Casimir bounds for Cr₉Fe₆ as an elongated triangular cupola

Sites 1…6, 13, 14, 15 are Cr³⁺ (s = 3/2); sites 7…12 are Fe³⁺ (s = 5/2). H = Σ J Sᵢ·Sⱼ over 27 bonds (model values, cm⁻¹):
J = 30 on 1–7, 2–8, 3–9, 4–10, 5–11, 6–12
J = 20 on 7–8, 7–12, 8–9, 9–10, 10–11, 11–12
J = 16 on 1–2, 1–6, 1–13, 2–3, 2–13, 3–4, 3–14, 4–5, 4–14, 5–6, 5–15, 6–15, 13–14, 13–15, 14–15
Bound E₀, the lowest of its 1.2×10¹⁰ energies, by splitting H into solvable pieces.

Bounds, including those in the coupled state's steps, are rounded outwards (lower ones down, upper ones up). Gaps, the slack and its shares come from the printed numbers.

If H is a sum of pieces, E₀ is at least the sum of their lowest eigenvalues. S(A) sums the spins on the sites A, so S(A)² = Σ s(s+1) + 2Σ Sᵢ·Sⱼ. Two such spins of sizes a and b, coupled to c (written a ⊗ b → c), have S(A)·S(B) = [c(c+1) − a(a+1) − b(b+1)]/2. Images are under the 6 symmetries generated by (1 2)(3 6)(4 5)(7 8)(9 12)(10 11)(14 15) and (1 3 5)(2 4 6)(7 9 11)(8 10 12)(13 14 15).

Minimizing each bond, E₀ ≥ −15×16×(3/2)×(3/2 + 1) − 6×30×(3/2)×(5/2 + 1) − 6×20×(5/2)×(5/2 + 1) = −2895. That would need S₁·S(2,6,7,13) = −3×3.75 − 5.25 = −16.5, below its minimum −12.

A star is a site with some of its neighbours. A linear program shares the couplings among stars:
  8 S₁·S(2,6,7,13) ≥ −8×(3/2)×(7 + 1) = −96 [6 images]
  8 S₁₃·S(1,2,14,15) ≥ −8×(3/2)×(6 + 1) = −84; likewise S₁₄·S(3,4,13,15) and S₁₅·S(5,6,13,14)
  10 S₇·S(1,8,12) ≥ −10×(5/2)×(13/2 + 1) = −187.5 [6 images]
  12 S₁·S₇ ≥ −12×(3/2)×(5/2 + 1) = −63; likewise S₂·S₈, S₃·S₉, S₄·S₁₀, S₅·S₁₁ and S₆·S₁₂
Pairs in several pieces get their full J: 2×8 = 16 on 1–2, 1–6, 1–13, 13–14; 12 + 10 + 8 = 30 on 1–7; 2×10 = 20 on 7–8, 7–12 (and pairs equivalent by symmetry). So E₀ ≥ −6×96 − 3×84 − 6×187.5 − 6×63 = −2331. No weights do better: ⟨Sᵢ·Sⱼ⟩ = −2.25 on 1–2, 1–6, 1–13; −5.25 on 1–7; −6.25 on 7–8; −7.25 on 7–12; −3 on 13–14 (and images) obeys all such inequalities at this energy. But it makes S(13,14,15)² = 11.25 + 2×(−3×3) = −6.75, below its minimum 0.75.

Adding triangles:
  10 S₇·S(1,8,12) ≥ −10×(5/2)×(13/2 + 1) = −187.5 [6 images]
  8 S₁·S(6,7) ≥ −8×(3/2)×(4 + 1) = −60; likewise S₂·S(3,8), S₃·S(2,9), S₄·S(5,10), S₅·S(4,11) and S₆·S(1,12)
  8 S(1,2,13)² ≥ 8×(1/2)×(3/2) = 6; likewise S(3,4,14)² and S(5,6,15)²
  8 S(13,14,15)² ≥ 8×(1/2)×(3/2) = 6
  12 S₁·S₇ ≥ −12×(3/2)×(5/2 + 1) = −63; likewise S₂·S₈, S₃·S₉, S₄·S₁₀, S₅·S₁₁ and S₆·S₁₂
Pairs in several pieces get their full J: 2×8 = 16 on 1–6; 12 + 10 + 8 = 30 on 1–7; 2×10 = 20 on 7–8, 7–12 (and pairs equivalent by symmetry). Subtract the squares' s(s+1) terms, 96×3.75 = 360. So E₀ ≥ −6×187.5 − 6×60 + 3×6 + 6 − 6×63 − 360 = −2199. Bicliques such as S(1,8)·S(2,7) gain nothing.

S(A)², S(B)² and S(A)·S(B) commute, so mixed pieces are solvable too, bonded or not:
  6.4 S₁·S(2,6,7,13) + 0.7 S(2,6,7,13)² is least at 3/2 ⊗ 6 → 9/2: 6.4×(−10.5) + 0.7×42 = −37.8 [6 images]
  −1.4 S(1,13)·S(2,3,8) + 0.6 S(1,13)² + 0.5 S(2,3,8)² is least at 3 ⊗ 7/2 → 13/2: −1.4×10.5 + 0.6×12 + 0.5×15.75 = 0.375 [6 images]
  7.2 S₁·S(2,7,13) + 1.2 S(2,7,13)² is least at 3/2 ⊗ 9/2 → 3: 7.2×(−8.25) + 1.2×24.75 = −29.7 [6 images]
  −2.4 S(1,7)·S(2,13) + 1.5 S(1,7)² + 0.6 S(2,13)² is least at 2 ⊗ 3 → 5: −2.4×6 + 1.5×6 + 0.6×12 = 1.8 [6 images]
  10 S₇·S(1,8,12) + 0.9 S(1,8,12)² is least at 5/2 ⊗ 13/2 → 4: 10×(−18.75) + 0.9×48.75 = −143.625 [6 images]
  −1.8 S₁·S(2,8) + 0.9 S(2,8)² is least at 3/2 ⊗ 1 → 5/2: −1.8×1.5 + 0.9×2 = −0.9 [6 images]
  0.6 S₁·S(6,7) − 2.1 S(6,7)² is least at 3/2 ⊗ 4 → 5/2: 0.6×(−7.5) − 2.1×20 = −46.5 [6 images]
  7.8 S(13,14,15)² ≥ 7.8×(1/2)×(3/2) = 5.85
  −1.8 S₇·S₉ ≥ −1.8×(5/2)×(5/2) = −11.25; likewise S₇·S₁₁, S₈·S₁₀, S₈·S₁₂, S₉·S₁₁ and S₁₀·S₁₂
  0.4 S₁₃·S₁₄ ≥ −0.4×(3/2)×(3/2 + 1) = −1.5; likewise S₁₃·S₁₅ and S₁₄·S₁₅
Pairs in several pieces get their full J: 2×7.2 + 2×6.4 − 2×1.4 − 2×1.8 − 2×2.4 = 16 on 1–2; 1.4 − 1.4 = 0 on 1–3, 1–15; 2×6.4 + 2×1 + 2×0.6 = 16 on 1–6; 10 + 7.2 + 6.4 + 3 + 1.8 + 1 + 0.6 = 30 on 1–7; 2.4 + 1.8 + 1.4 − 1.4 − 1.8 − 2.4 = 0 on 1–8; 1.8 + 1.4 + 1 − 4.2 = 0 on 1–12; 7.2 + 6.4 + 2.4 + 1.4 + 2×1.2 − 1.4 − 2.4 = 16 on 1–13; 2×10 = 20 on 7–8, 7–12; 1.8 − 1.8 = 0 on 7–9; 2.4 + 1.4 − 1.4 − 2.4 = 0 on 7–13; 15.6 + 0.4 = 16 on 13–14 (and pairs equivalent by symmetry). Subtract the squares' s(s+1) terms, 78×3.75 + 27×8.75 = 528.75. So E₀ ≥ −6×37.8 + 6×0.375 − 6×29.7 + 6×1.8 − 6×143.625 − 6×0.9 − 6×46.5 + 5.85 − 6×11.25 − 3×1.5 − 528.75 = −2133.

Any state's mean energy bounds E₀ from above. A collinear state with 2, 4, 6, 7, 9, 11, 13 down frustrates 2–13, 3–14, 5–15, 14–15 and gives −6×125 − 6×112.5 − 11×36 + 4×36 = −1677. In a coupled state Sᵢ acts as gᵢS(A) (projection theorem), with g = 1 at first. Joining A to B adds the energy K times the product S(A)·S(B), where K = Σ J gᵢgⱼ over the bonds between them:
  Align S(1,3,8) to 11/2: g = 3/11 for s = 3/2 and 5/11 for s = 5/2.
  Align S(6,7,11) to 13/2: g = 3/13 for s = 3/2 and 5/13 for s = 5/2.
  S₁₃ with S₁₄, 3/2 ⊗ 3/2 → 1: product (2 − 3.75 − 3.75)/2 = −2.75, K = 16, energy −44; g scales by 1/2 and 1/2.
  S(1,3,8) with S₂, 11/2 ⊗ 3/2 → 4: product (20 − 35.75 − 3.75)/2 = −9.75, K = 2×16×(3/11) + 30×(5/11) = 246/11, energy −4797/22; g scales by (35.75 − 9.75)/20 = 13/10 and −3/10.
  S(6,7,11) with S₁₂, 13/2 ⊗ 5/2 → 4: product (20 − 48.75 − 8.75)/2 = −18.75, K = 30×(3/13) + 2×20×(5/13) = 290/13, energy −10875/26; g scales by (48.75 − 18.75)/20 = 3/2 and −1/2.
  S₄ with S(6,7,11,12), 3/2 ⊗ 4 → 11/2: product (35.75 − 3.75 − 20)/2 = 6, K = 0, energy 0; g scales by (3.75 + 6)/35.75 = 3/11 and 8/11.
  S(1,2,3,8) with S₁₀, 4 ⊗ 5/2 → 13/2: product (48.75 − 20 − 8.75)/2 = 10, K = 0, energy 0; g scales by (20 + 10)/48.75 = 8/13 and 5/13.
  S(1,2,3,8,10) with S₉, 13/2 ⊗ 5/2 → 4: product (20 − 48.75 − 8.75)/2 = −18.75, K = 30×(12/55) + 20×(4/11) + 20×(5/13) = 3076/143, energy < −403.321; g scales by (48.75 − 18.75)/20 = 3/2 and −1/2.
  S(1,2,3,8,9,10) with S₅, 4 ⊗ 3/2 → 11/2: product (35.75 − 20 − 3.75)/2 = 6, K = 0, energy 0; g scales by (20 + 6)/35.75 = 8/11 and 3/11.
  S(1,2,3,5,8,9,10) with S(4,6,7,11,12), 11/2 ⊗ 11/2 → 0: product (0 − 35.75 − 35.75)/2 = −35.75, K > 20.99769, energy < −750.667.
  S(13,14) with S₁₅, 1 ⊗ 3/2 → 1/2: product (0.75 − 2 − 3.75)/2 = −2.5, K = 2×16×(1/2) = 16, energy −40.
So E₀ ≤ −44 − 4797/22 − 10875/26 − 403.321 − 750.667 − 40 < −1874.3, with S = 1/2 carried by S(13,14,15).

method | certified E₀ | relative gap to −1975.8
27 bonds | ≥ −2895.0 | 47%
+ 123 stars | ≥ −2331.0 | 18%
+ 4 triangles | ≥ −2199.0 | 11%
+ 9 bicliques | ≥ −2199.0 | 11%
52 pieces as above | ≥ −2133.0 | 8.0%
best mixed pieces found on pairs, ≤ 6 connected sites, stars or bicliques (0.4 s) | ≥ −2120.6 | 7.3%
SDP, ⟨O†O⟩ ≥ 0 for O linear in the spins (21 moments, <0.1 s) | ≥ −2575.3 | 30%
SDP, O quadratic (987 moments, 2 s) | ≥ −2001.1 | 1.3%
collinear | ≤ −1677.0 | 15%
coupled | ≤ −1874.3 | 5.1%
matrix-product state (80 multiplets kept, S = 1/2, 5 s) | ≤ −1975.8 | 0

Uncertified ⟨Sᵢ·Sⱼ⟩, averaged over images, in the matrix-product state (coupled state in brackets): −2.17 (−2.48) on 1–2, −2.41 (−2.49) on 1–6, −4.53 (−4.10) on 1–7, −0.54 (0.00) on 1–13, −6.70 (−6.79) on 7–8, −6.77 (−6.77) on 7–12, −1.69 (−1.75) on 13–14. The last split's slack, −1975.8 + 2133 = 157.2, divides among its pieces by how far their means in that state (from unrounded correlations) exceed their minima:
piece | mean | minimum | share with images
10 S₇·S(1,8,12) + 0.9 S(1,8,12)² | −138.3 | −143.625 | 20%
7.2 S₁·S(2,7,13) + 1.2 S(2,7,13)² | −24.9 | −29.7 | 18%
−2.4 S(1,7)·S(2,13) + 1.5 S(1,7)² + 0.6 S(2,13)² | 6.6 | 1.8 | 18%
−1.4 S(1,13)·S(2,3,8) + 0.6 S(1,13)² + 0.5 S(2,3,8)² | 4.1 | 0.375 | 14%
6.4 S₁·S(2,6,7,13) + 0.7 S(2,6,7,13)² | −35.2 | −37.8 | 10%
−1.8 S₁·S(2,8) + 0.9 S(2,8)² | 0.8 | −0.9 | 6%
−1.8 S₇·S₉ | −10.0 | −11.25 | 5%
0.6 S₁·S(6,7) − 2.1 S(6,7)² | −45.4 | −46.5 | 4%
7.8 S(13,14,15)² | 8.7 | 5.85 | 2%
0.4 S₁₃·S₁₄ | −0.68 | −1.5 | 2%
Rounding makes the shares total 99%.